Is there a gap in a qutrit chain with the moves 01 ↔ 10 and 02 ↔ 20?

Each site of an infinite chain has the states |0⟩, |1⟩, |2⟩, and H = Σhᵢ, where hᵢ acts on 2 consecutive sites as P₁ + P₂ + P₃, with orthogonal projectors on
P₁: 2|01⟩ − 3|10⟩
P₂: |02⟩ − 2|20⟩
P₃: the span of |12⟩, |22⟩
Bound Δ, the infimum of the positive spectrum over all finite defects and domain walls between zero-energy states.

All bounds are rounded outwards (lower ones down, upper ones up). The percentage after “at least” comes from the printed bounds, and is rounded down.

The moves conserve the counts N(1) and N(2). Up to period 3, the repeating patterns on which no term acts are 0 and 1.

Upper bounds. H maps a finite defect in such patterns only to other shapes and positions of it, and any positive level among these is at least Δ (z is the Bloch phase per step, tried at ±1). A search of hundreds of defects for low levels gave these examples:
- …000 2 000… only hops, in steps of 1. On it 5H = 5 − 2z − 2z⁻¹. At z = 1 this is 1/5.
- …000 1 000… only hops, in steps of 1. On it 13H = 13 − 6z − 6z⁻¹. At z = 1 this is 1/13.

On 3 sites, h₁+h₂ splits the strings on which it acts into connected classes:
001 010 100 (and 1 more with this spectrum): [[4,−6,0], [−6,13,−6], [0,−6,9]]/13, eigenvalues 0, 7/13, 19/13
002 020 200: [[1,−2,0], [−2,5,−2], [0,−2,4]]/5, eigenvalues 0, 3/5, 7/5
012 102 120: [[85,−30,0], [−30,58,−26], [0,−26,117]]/65, characteristic polynomial (x − 2)(65x² − 130x + 49), eigenvalues (65 − 4√65)/65, (65 + 4√65)/65, 2
021 201 210: [[13,−26,0], [−26,72,−30], [0,−30,45]]/65, characteristic polynomial x(65x² − 130x + 49), eigenvalues 0, (65 − 4√65)/65, (65 + 4√65)/65
022 202 220: [[6,−2,0], [−2,5,−2], [0,−2,9]]/5, eigenvalues 3/5, 7/5, 2
112 (and 3 more with this spectrum): 1
122 (and 1 more with this spectrum): 2

Lower bounds. Let εₘ be the least nonzero level of m consecutive terms with open ends. Terms more than 1 apart commute, so their products are ≥ 0, and ‖h‖ ≤ 1. Squaring the block and adding its translates, as Knabe did, then gives Δ ≥ (mεₘ − 1)/(m − 1). Gosset and Mozgunov's weights j(m + 1 − j) on the terms give (ε₇ − 1/12) at m = 7. A semidefinite program also finds a γ for which H² − γH splits into positive m-term pieces and positive distant products, so Δ ≥ γ.
m | largest matrix | εₘ ≥ | in the class of | Knabe | Gosset–Mozgunov | unknowns in the program | γ | seconds
2 | 3 | 0.5038 | 012 | 0.0076 | 0.0076 | 4 | 0.0769230 | 0.05
3 | 6 | 0.3176 | 0012 | none | 0.0244 | – | not run | 0.02
4 | 10 | 0.2310 | 00012 | none | 0.0369 | – | not run | 0.06
5 | 20 | 0.1842 | 000012 | none | 0.0452 | – | not run | 0.2
6 | 35 | 0.1562 | 0000012 | none | 0.0508 | – | not run | 0.3
7 | 70 | 0.1380 | 00000012 | none | 0.0546 | – | not run | 0.8

A short certificate, checked exactly, is M = {h₁,h₂} + ΣᵢΣ_P aᵢ(P) Pᵢ ≥ 0, where h = ΣP:
projector | a₁, a₂ | 1 − Σa
P₁ | 6/13, 6/13 | 1/13
P₂ | 2/3, 10/39 | 1/13
P₃ | 1/4, 35/52 | 1/13
The anticommutators have total weight 1 at distance 1, as in H², and farther terms commute and have products ≥ 0. So the translates of M add up to at most H² − (1/13)H, and Δ ≥ 1/13. On each class of connected states on which a term acts, M is
001 010 100 (and 1 more with this spectrum): [[24,−60,36], [−60,150,−90], [36,−90,54]]/169, eigenvalues 0 (×2), 228/169
002 020 200: [[50,−178,156], [−178,642,−572], [156,−572,520]]/975, characteristic polynomial x(24375x² − 30300x + 224), eigenvalues 0, 0.00744, 1.24
012 102 120: eigenvalues 0.00637, 1.50, 2.63
021 201 210: [[338,−988,468], [−988,2960,−1476], [468,−1476,810]]/2535, characteristic polynomial x(12675x² − 20540x + 588), eigenvalues 0, 0.0292, 1.59
022 202 220: [[4705,−2912,624], [−2912,3528,−3208], [624,−3208,8015]]/3900, eigenvalues 0.124, 1.38, 2.67
112 (and 1 more with this spectrum): 35/52
121 (and 1 more with this spectrum): 1/4
122 (and 1 more with this spectrum): 38/13

The certificate meets the last defect's level, so Δ = 1/13 exactly. The level ε₇ exceeds Δ by at least 79%.